Relaxation rate of a kinetically constrained spin chain

In equilibrium the sites of an infinite chain independently hold 0 or 1, with probabilities 1/2 and 1/2. Site i is redrawn at rate 1 in the surroundings 0·11, 1·00, 1·01, 1·10, 1·11 (the dot is site i), and is frozen otherwise. Bound the generator's gap Δ.

All bounds are rounded outwards (lower ones down, upper ones up). The percentage width comes from the printed bounds.

Minus the generator is H = Σhᵢ, where hᵢ = g(1 − average over site i), and the rate g depends on the context, which is written with a dot for that site. A site with 11 on its right is always mobile, so that string can spread to free any site, and only constants are invariant.

On 2 free sites (in parentheses) between fixed ones, the nonzero blocks of H are
0(00,01,10,11)11 (and 3 more with this spectrum): [[1,−1,0,0], [−1,2,0,−1], [0,0,1,−1], [0,−1,−1,2]]/2, characteristic polynomial x(x − 1)(2x² − 4x + 1), eigenvalues 0, (2 − √2)/2, 1, (2 + √2)/2
0(01,10,11)10: [[1,0,−1], [0,1,−1], [−1,−1,2]]/2, eigenvalues 0, 1/2, 3/2
0(10,11)00 (and 1 more with this spectrum): [[1,−1], [−1,1]]/2, eigenvalues 0, 1
1(00,01,10,11)11: [[2,−1,−1,0], [−1,2,0,−1], [−1,0,2,−1], [0,−1,−1,2]]/2, eigenvalues 0, 1 (×2), 2

On 3 free sites, the slowest blocks of H are
0(000,001,010,011,100,101,110,111)11: [[1,−1,0,0,0,0,0,0], [−1,2,0,−1,0,0,0,0], [0,0,1,−1,0,0,0,0], [0,−1,−1,3,0,0,0,−1], [0,0,0,0,2,−1,−1,0], [0,0,0,0,−1,2,0,−1], [0,0,0,0,−1,0,2,−1], [0,0,0,−1,0,−1,−1,3]]/2, characteristic polynomial x(x − 1)²(4x² − 8x + 1)(4x³ − 16x² + 17x − 4), eigenvalues 0, (2 − √3)/2, 0.329, 1 (×2), 1.26, …
1(000,001,010,011,100,101,110,111)00 (and 1 more with this spectrum): [[1,0,0,0,−1,0,0,0], [0,1,0,0,0,−1,0,0], [0,0,2,−1,0,0,−1,0], [0,0,−1,2,0,0,0,−1], [−1,0,0,0,2,0,−1,0], [0,−1,0,0,0,2,0,−1], [0,0,−1,0,−1,0,3,−1], [0,0,0,−1,0,−1,−1,3]]/2, characteristic polynomial x(x − 1)²(2x² − 4x + 1)(2x³ − 8x² + 8x − 1), eigenvalues 0, 0.145, (2 − √2)/2, 1 (×2), 1.40, …

Upper bounds. A test function Σₓe^(ikx)uₓ gives Δ ≤ f/S, its Dirichlet form over its variance, per site. Below, [w] is 1 where the string w occurs and 0 elsewhere. For u = [000000] at k = 0, f sums probability × rate × |change|² over one direction of each move that contributes: 00000(1→0)11 1/256 × 1/2 × 1; 1(1→0)00000 1/128 × 1/2 × 1. S is the Fourier sum of the covariances at all distances. The best few distinct bounds from each length of string, with k the best multiple of π/2 or π/3 for each u:
u | mean | covariance at distance 0, 1, … | k | S | f | Δ ≤
[0] | 1/2 | 1/4 | 0 | 1/4 | 5/32 | 5/8
[00] | 1/4 | 3/16, 1/16 | 0 | 5/16 | 3/32 | 3/10
[01] | 1/4 | 3/16, −1/16 | π | 5/16 | 3/16 | 3/5
[000] | 1/8 | 7/64, 3/64, 1/64 | 0 | 15/64 | 3/64 | 1/5
[001] | 1/8 | 7/64, −1/64, −1/64 | π/2 | 9/64 | 5/64 | 5/9
[0000] | 1/16 | 15/256, 7/256, 3/256, 1/256 | 0 | 37/256 | 3/128 | 6/37
[00000] | 1/32 | 31/1024, 15/1024, 7/1024, 3/1024, … | 0 | 83/1024 | 3/256 | 12/83
[000000] | 1/64 | 63/4096, 31/4096, 15/4096, 7/4096, … | 0 | 177/4096 | 3/512 | 8/59
Optimizing u on 2, 3, 7, 9 sites (2, 4, 64, 256 parameters, 0.4 s) gives Δ ≤ 0.279, 0.183, 0.0869, 0.0752 at k = 0.

Lower bounds. Let εₘ be the least nonzero level of m consecutive terms with the worst fixed boundary. Terms more than 2 apart commute, so their products are ≥ 0, and ‖h‖ ≤ 1. Squaring the block and adding its translates, as Knabe did, then gives Δ ≥ (mεₘ − 2²)/(m − 2), which no length below makes positive. More flexibly, a semidefinite program makes Σᵢⱼhᵢhⱼ/(m − |i − j|) − γΣhᵢ/m + Y⊗1 − 1⊗Y ≥ 0 on the block, where Y acts on the excited states of m − 1 terms, within each class of strings that they connect. Over all translates Y cancels and only distant products are missing, so H² ≥ γH and Δ ≥ γ.
m | largest matrix | εₘ ≥ | that boundary | unknowns in Y | γ | seconds
3 | 8 | 0.1339 | 0…11 | 35 | fails (≈ −0.31) | 0.03
4 | 16 | 0.0822 | 0…11 | 191 | fails (≈ −0.0031) | 0.07
5 | 32 | 0.0591 | 0…11 | 887 | 0.0176 | 0.6
6 | 64 | 0.0469 | 0…11 | 3815 | 0.0179 | 13
7 | 128 | 0.0395 | 0…11 | – | not run | 0.05
8 | 256 | 0.0348 | 0…11 | – | not run | 0.2

What mattered at m = 5. Each version of that inequality is limited by a worst block state (uncertified), whose products at distance 0, 1, … add up to about the best γ, in units of its energy. With Y = 0 it has 31, 30, 24, 11, 4% of its energy on successive terms (averaged over degenerate states), whereas Y forces equal shares.
version | % of its energy in the leading contexts | products by distance | γ
Y = 0 | 0·11: 64, 1·00: 16, 1·01: 8, 1·10: 8, the rest: 4 | 1.000, −0.410, −0.949, 0.028, 0.001 | none
no products beyond distance 2 | 0·11: 63, 1·00: 14, 1·10: 11, 1·11: 6, the rest: 6 | 1.000, −0.648, −0.462 | none
full | 0·11: 86, 1·00: 5, 1·01: 3, 1·10: 3, the rest: 3 | 1.0000, −0.6521, −0.3925, 0.0594, 0.0029 | 0.0176

So 0.0179 ≤ Δ ≤ 0.0752, a width of 76% of the upper bound.